How much charge puts NaF¹⁹⁺'s 1sσ level at −1250/9?

An electron in ℝ³ has H = −½Δ − λ(11/r_A + 9/r_B) in atomic units, with A and B fixed 0.12 apart. 1sσ is the lowest level with axial angular momentum 0. We enclose the coupling λ at which its energy is −1250/9.

Bounds are rounded outwards (lower ones down, upper ones up), and the denominator ⟨P·WP⟩ is rounded down. Gaps come from the printed bounds.

Put ξ = (r_A+r_B)/0.12, η = (r_B−r_A)/0.12 and ψ = e^(−ξ)P(ξ,η). Times 2r_Ar_B, the equation becomes LP = λWP, with W = 2.4ξ + 0.24η ≥ 2.16 and
LP = −(ξ²−1)(P_ξξ − 2P_ξ) − 2ξ(P_ξ − P) − (1−η²)(P_ηη − P) + 2ηP_η.
L is symmetric for the weight e^(−2ξ), under which ξ and η are independent, with ⟨ξ⟩ = 3/2, ⟨ξ²⟩ = 5/2, ⟨ξ³⟩ = 19/4, ⟨ξ⁴⟩ = 21/2, ⟨η²⟩ = 1/3, ⟨η⁴⟩ = 1/5, ⟨η⁶⟩ = 1/7 and ⟨η⁸⟩ = 1/9.

λ is the lowest eigenvalue of this problem, and Temple's bound needs a floor ρ under the second. The values of 1/λ are the eigenvalues of the attraction relative to −½Δ + 1250/9. For one charge Z they are (3/50)Z times 1 (once), 1/2, 1/3, …, from hydrogen's levels at m = 0. By Weyl's inequality, the sum's second is at most A's second plus B's first. So 1/λ₂ ≤ (33/50)(1/2) + (27/50)(1), and ρ = 100/87 will do. Adding the two top ones already gives λ ≥ 5/6.

L acts as
L(1) = 1 + 2ξ − η²,
L(η) = 3η + 2ξη − η³,
L(ξ) = −2 − ξ + 4ξ² − ξη²,
L(η²) = −2 + 7η² + 2ξη² − η⁴,
so P = 14 + ξ + 2η + 3η² has LP = 6 + 27ξ + 6η + 4ξ² + 4ξη + 7η² + 5ξη² − 2η³ − 3η⁴ and WP = 33.6ξ + 3.36η + 2.4ξ² + 5.04ξη + 0.48η² + 7.2ξη² + 0.72η³.
Then ⟨P·LP⟩/⟨P·WP⟩ ≈ 1023.648/1014.616, the mean, is between 1.0089 and 1.00891, so λ ≤ 1.00891. The residual f = LP − 1.01WP is
6 − 6.936ξ + 2.6064η + 1.576ξ² − 1.0904ξη + 6.5152η² − 2.272ξη² − 2.7272η³ − 3η⁴.
Averaged over η, f² is about 59.2496 − 118.802ξ + 83.9086ξ² − 24.2494ξ³ + 2.48378ξ⁴, and its exact coefficients give ⟨f²⟩ ≤ 1.72. The variance is at most ⟨f²/W⟩/⟨P·WP⟩, and W ≥ 2.16 puts that under 1.72/(2.16×1014.616) ≤ 0.000785. Temple's bound, mean − variance/(ρ − mean), is λ ≥ 1.0089 − 0.000785/(100/87 − 1.00891) ≥ 1.0033.

Goerisch's device recovers what W ≥ 2.16 wastes: for any polynomial w, ⟨f²/W⟩ ≤ 2⟨fw⟩ − ⟨Ww²⟩ + ⟨(f−Ww)²⟩/2.16. From 0.797 at w = 0, the best w of degrees (0,1) in ξ and η gives 0.687 (λ ≥ 1.00408), (1,2) gives 0.653 (λ ≥ 1.00431), (1,4) gives 0.617 (λ ≥ 1.00457), (2,6) gives 0.480 (λ ≥ 1.00553) and (4,8) gives 0.444 (λ ≥ 1.00578).

At w = 0, dropping any term but the 14 from 14 + ξ + 2η + 3η² leaves [0.987, 1.013] without 2η, [0.966, 1.011] without ξ and [0.922, 1.014] without 3η².

Lehmann's method maximizes Temple's bound over all P of given degrees in ξ and η, still with ρ = 100/87. The small w has the same degrees as P, and the large w, which the gap refers to, one more in ξ and two more in η. Each row raises whichever degree turns out to help more.
degrees | λ ≥ (small w) | λ ≥ (large w) | λ ≤ | gap/λ | time
(0,0) | 0.875 | 0.924 | 1.019 | 9.4% | 1 ms
(1,0) | 0.912 | 0.951 | 1.017 | 6.5% | 2 ms
(1,1) | 0.926 | 0.957 | 1.014 | 5.7% | 4 ms
(1,2) | 1.0058 | 1.0068 | 1.0088 | 0.20% | 7 ms
(2,2) | 1.00758 | 1.00796 | 1.00865 | 0.068% | 10 ms
(2,3) | 1.00821 | 1.00836 | 1.00863 | 0.027% | 20 ms
(3,3) | 1.00841 | 1.00849 | 1.00863 | 0.014% | 40 ms
(3,4) | 1.008580 | 1.008594 | 1.008622 | 0.0028% | 60 ms
(4,4) | 1.0086124 | 1.0086152 | 1.0086207 | 0.00055% | 0.1 s

By scaling, charges 11 and 9 at the distance 0.12λ have the energy (−1250/9)/λ². By the virial theorem, distance times energy falls as they part, so NaF¹⁹⁺ at 0.12 has 1sσ above (−1250/9)/1.008615 ≥ −137.8.